28 strictly correlated electrons in a harmonic dot

In the continuous plane, 28 electrons have the angle-averaged density ρ of oscillator orbitals of unit length. By radial nodes and angular momentum, the occupations are 2 in (0, 0), 4 in (0, 1), 2 in (1, 0), 4 in (0, 2), 4 in (1, 1), 4 in (0, 3), 2 in (2, 0), 4 in (1, 2) and 2 in (0, 4). Pairs at distance d repel with w = 1/d − 1/√(d² + 4). V is the least mean repulsion of any plan, a joint distribution of the 28 positions with density ρ.

Bounds on V are rounded outwards (lower ones down, upper ones up), and percentages come from the printed numbers unless stated otherwise.

A first bound uses only ∫r²ρ = 2·1 + 4·2 + 2·3 + 4·3 + 4·4 + 4·4 + 2·5 + 4·5 + 2·5 = 100. As Σ_{i<j} d² = 28Σ|r_i|² − |Σr_i|², the mean d² of the 378 pairs is at most (2/27)·100 ≈ 7.41, and since w is falling and convex in d², V is at least 378 times w at that d²: V ≥ 26.9.

Upper bounds. The mean number N(r) within r is 1, 2, … at r = 0.423, 0.610, 0.753, 0.873, 0.978, 1.07, 1.16, 1.25, 1.33, 1.42, 1.50, 1.58, 1.67, 1.75, 1.83, 1.91, 1.99, 2.06, 2.14, 2.22, 2.30, 2.38, 2.47, 2.57, 2.68, 2.82, 3.03. Cut ρ into 2800 thin annuli of equal weight, deal them into 100 equally likely configurations, optimize each one's angles and rotate it at random. Placing electrons at N(r) = t, 1 + t, 2 + t, … for 0 < t < 1 gives V ≤ 70.156, the zigzag t, 2 − t, 2 + t, 4 − t, 4 + t, … gives 70.002, and annealing the deal gives 69.794 (35 s).

Lower bounds. Suppose w ≥ g = u(r) + u(r′) + Σ_{l≤L} K_l(r, r′) cos lθ at all radii and mutual angles θ, where each kernel K_l is positive semidefinite. Summed over all pairs and self-pairs, its term is a sum of squared multipole moments, which average at least those of ρ (zero for l > 0). So V ≥ 27∫ρu + ½∬ρρK₀ − ½Σ∫ρK_l(r, r). A semidefinite program finds g in 22 radial splines, and interval arithmetic checks it everywhere, lowering it slightly where needed. Gaps to the best plan are relative to its repulsion:
L | unknowns | V ≥ | gap | time | g at r = r′ = 1.7
0 | 253 | 23.910 | 66% | 6 s | 0.0406
1 | 506 | 42.604 | 39% | 11 s | 0.0961 + 0.1057 cos θ
2 | 759 | 54.214 | 22% | 12 s | 0.1507 + 0.1954 cos θ + 0.0853 cos 2θ
3 | 1012 | 61.021 | 13% | 16 s | 0.1951 + 0.2629 cos θ + 0.1410 cos 2θ + 0.0575 cos 3θ
4 | 1265 | 64.929 | 7.0% | 17 s | 0.2315 + 0.3227 cos θ + 0.1921 cos 2θ + 0.0999 cos 3θ + 0.0397 cos 4θ
6 | 1771 | 68.410 | 2.0% | 31 s | 0.2795 + 0.4014 cos θ + 0.2589 cos 2θ + 0.1560 cos 3θ + 0.0873 cos 4θ + 0.0434 cos 5θ + 0.0159 cos 6θ
8 | 2277 | 69.434 | 0.52% | 45 s | 0.3059 + 0.4472 cos θ + 0.2982 cos 2θ + 0.1905 cos 3θ + 0.1165 cos 4θ + 0.0672 cos 5θ + 0.0354 cos 6θ + 0.0160 cos 7θ + 0.0055 cos 8θ
12 | 3289 | 69.652 | 0.20% | 110 s | 0.3179 + 0.4683 cos θ + 0.3174 cos 2θ + 0.2076 cos 3θ + 0.1316 cos 4θ + 0.0802 cos 5θ + 0.0463 cos 6θ + 0.0248 cos 7θ + 0.0120 cos 8θ + 0.0050 cos 9θ + 0.0017 cos 10θ + 0.0004 cos 11θ
Terms of g under 0.00005 in size are left out.

So 69.652 ≤ V ≤ 69.794. What follows is uncertified. In the best plan, multipole fluctuations account for 2% of the unrounded gap (l = 0), 3% (l = 1), 3% (l = 2), 3% (l = 3), 2% (l = 4), 2% (l = 6) and 3% (l = 7). The rest is any other l, w − g on the plan's pairs, and discretization.

The bound's derivative approximates the Kantorovich potential v = δV/δρ; a trap −v would balance the repulsion. The last three columns are averages over the best plan, for an electron at r and for the count within r:
r | N(r) | ρ | v − v(3.4) | outward force | distance to nearest neighbour | count's variance
0.18 | 0.19 | 1.9 | 7.37 | 0.41 | 0.80 | 0.2
0.32 | 0.59 | 1.8 | 7.29 | 0.79 | 0.79 | 0.2
0.82 | 3.54 | 1.6 | 6.65 | 1.8 | 0.80 | 0.3
1.1 | 6.29 | 1.6 | 6.07 | 2.4 | 0.82 | 0.5
1.4 | 9.78 | 1.4 | 5.28 | 2.8 | 0.82 | 1.2
1.6 | 12.19 | 1.2 | 4.70 | 3.1 | 0.86 | 0.4
1.9 | 15.90 | 1.1 | 3.76 | 3.2 | 0.92 | 0.3
2.1 | 18.48 | 0.99 | 3.10 | 3.3 | 0.92 | 0.2
2.3 | 21.03 | 0.85 | 2.45 | 3.2 | 0.99 | 0.4
2.6 | 24.31 | 0.56 | 1.57 | 2.7 | 1.1 | 0.3
3.2 | 27.47 | 0.11 | 0.294 | 1.6 | 1.4 | 0.3
3.4 | 27.78 | 0.048 | 0 | 1.3 | 1.5 | 0.2

How closely the rounded series for g follow w at r = r′ = 1.7 (rounded and not yet lowered, they can slightly exceed it):
θ | w | L = 1 | L = 2 | L = 4 | L = 12
15° | 1.7652 | 0.1982 | 0.4133 | 0.8001 | 1.2607
30° | 0.6787 | 0.1876 | 0.3626 | 0.5872 | 0.6743
45° | 0.3495 | 0.1708 | 0.2889 | 0.3493 | 0.3467
60° | 0.2073 | 0.1490 | 0.2058 | 0.1771 | 0.2071
75° | 0.1357 | 0.1235 | 0.1274 | 0.0979 | 0.1356
90° | 0.0962 | 0.0961 | 0.0654 | 0.0791 | 0.0961
105° | 0.0729 | 0.0687 | 0.0263 | 0.0721 | 0.0729
120° | 0.0587 | 0.0433 | 0.0104 | 0.0542 | 0.0586
150° | 0.0444 | 0.0046 | 0.0241 | 0.0282 | 0.0444
180° | 0.0406 | −0.0096 | 0.0406 | 0.0407 | 0.0406

Each program's dual is a relaxed pair distribution. In any plan 28 + 2⟨Σ_{i<j} cos lθ⟩ is a mean square, but these distributions need to keep it nonnegative only for l ≤ L:
l | L = 1 | L = 2 | L = 4 | L = 12 | plan
1 | 0.1 | 0.3 | 0.2 | 0.3 | 0.5
2 | −719 | 0.5 | 0.4 | 1.2 | 1.0
3 | 107 | −705 | 3 | 0.8 | 1.6
4 | 757 | 124 | 1.7 | 1.5 | 1.3
5 | −100 | 83 | −630 | 10 | 11
6 | −671 | 718 | 158 | 5 | 5